Bottom of the lowest band, from local energies, in a hexagonal lattice with space group P6/mmm

A particle in the infinite continuum has H = −∇² + V, where

V = −1.5 C₁
C₁ = [cos x + cos y + cos(x − y)] cos z

The coordinates are the phases bᵢ·r of the cell's reciprocal basis, so ∇² = ∂x² + ∂x∂y + ∂y² + 0.5∂z², with energies in units of ħ²b₁²/2m. Reciprocal vectors G = (h, j, l) have integer entries, and |G|² = h² + hj + j² + 0.5l². Bound the least energy E₀, which is measured from V's mean.

Bounds are rounded outwards (lower ones down, upper ones up). Percentages come from the printed numbers.

Term by term, V ≥ v = −(1.5×3) = −4.5. To improve on E₀ ≥ −4.5, write H = (∇ + ∇S)†·(∇ + ∇S) + ε, with S real and periodic. Here ε = V + ∇²S − |∇S|² is the local energy of exp(−S). The first term is nonnegative and annihilates exp(−S), so min ε ≤ E₀ ≤ max ε (Barta).

Build S from C₁. Each symmetrized wave C below has −∇²C = tC, so its coefficient in ∇Cᵢ·∇Cⱼ is that in CᵢCⱼ times (tᵢ + tⱼ − t)/2.

wave | t | size at most
C₁ | 1.5 | 3
C₂ = cos x + cos y + cos(x − y) | 1 | 3
C₃ = cos 2z | 2 | 1
C₄ = cos(2x − y) + cos(x − 2y) + cos(x + y) | 3 | 3
C₅ = [cos x + cos y + cos(x − y)] cos 2z | 3 | 3
C₆ = cos 2x + cos 2y + cos(2x − 2y) | 4 | 3
C₇ = [cos(2x − y) + cos(x − 2y) + cos(x + y)] cos 2z | 5 | 3
C₈ = [cos 2x + cos 2y + cos(2x − 2y)] cos 2z | 6 | 3

C₁² = 3/4 + (1/2) C₂ + (3/4) C₃ + (1/2) C₄ + (1/2) C₅ + (1/4) C₆ + (1/2) C₇ + (1/4) C₈, so |∇C₁|² = 9/8 + (1/2) C₂ + (3/8) C₃ − (1/8) C₆ − (1/2) C₇ − (3/8) C₈

For S = s₁C₁, ε has mean −1.125 s₁², and its terms include C₁ times −1.5 − 1.5 s₁.

The coefficient −1 would make ∇²S cancel V. Tuned for a term-by-term estimate, S = −0.38 C₁ gives
ε = −0.16245 − 0.93 C₁ − 0.0722 C₂ − 0.05415 C₃ + 0.01805 C₆ + 0.0722 C₇ + 0.05415 C₈.
The waves add up to at most 3.494 in size, so E₀ ≥ −3.66.

Tuned for the true minimum, S = −0.57 C₁ gives
ε = −0.3655125 − 0.645 C₁ − 0.16245 C₂ − 0.1218375 C₃ + 0.0406125 C₆ + 0.16245 C₇ + 0.1218375 C₈.
Subdivision proves −2.11 ≤ ε ≤ 2.0 everywhere.

Since min ε is concave in S, it can be maximized numerically, and then proved by subdivision. The listed waves join S in order of their terms' sizes in the last ε above. The shortfall is measured from the upper end of −1.6316 ≤ E₀ ≤ −1.6315, which Ritz's method and a Schur complement give in 895 fully symmetric functions (the ground state is positive, so it has that symmetry).

waves in S | rounded coefficient of C₁ | E₀ ≥ | relative shortfall | time
C₁ | −0.57 | −2.103 | 29% | 53 ms
+ C₂, C₇ | −0.77 | −1.841 | 13% | 0.9 s
+ C₃, C₆, C₈ | −0.69 | −1.763 | 8.1% | 0.5 s
+ C₄, C₅ | −0.71 | −1.753 | 7.4% | 0.5 s
+ 8 more from the previous row's ε | −0.60 | −1.652 | 1.3% | 0.8 s

Add one wave to C₁ and optimize again, for six of the seven others. C₂ with a rounded coefficient of −0.025 gives E₀ ≥ −2.037 (removing 14% of the shortfall), C₃ with 0.021 gives −2.056 (10%), C₄ with −0.0081 gives −2.046 (12%), C₆ with −0.0055 gives −2.050 (11%), C₇ with 0.050 gives −1.846 (55%) and C₈ with 0.034 gives −1.822 (60%).

Second-order perturbation theory gives −1.5²×(3/4)/1.5 ≈ −1.125, which is provably too high, by about 31% of |E₀|.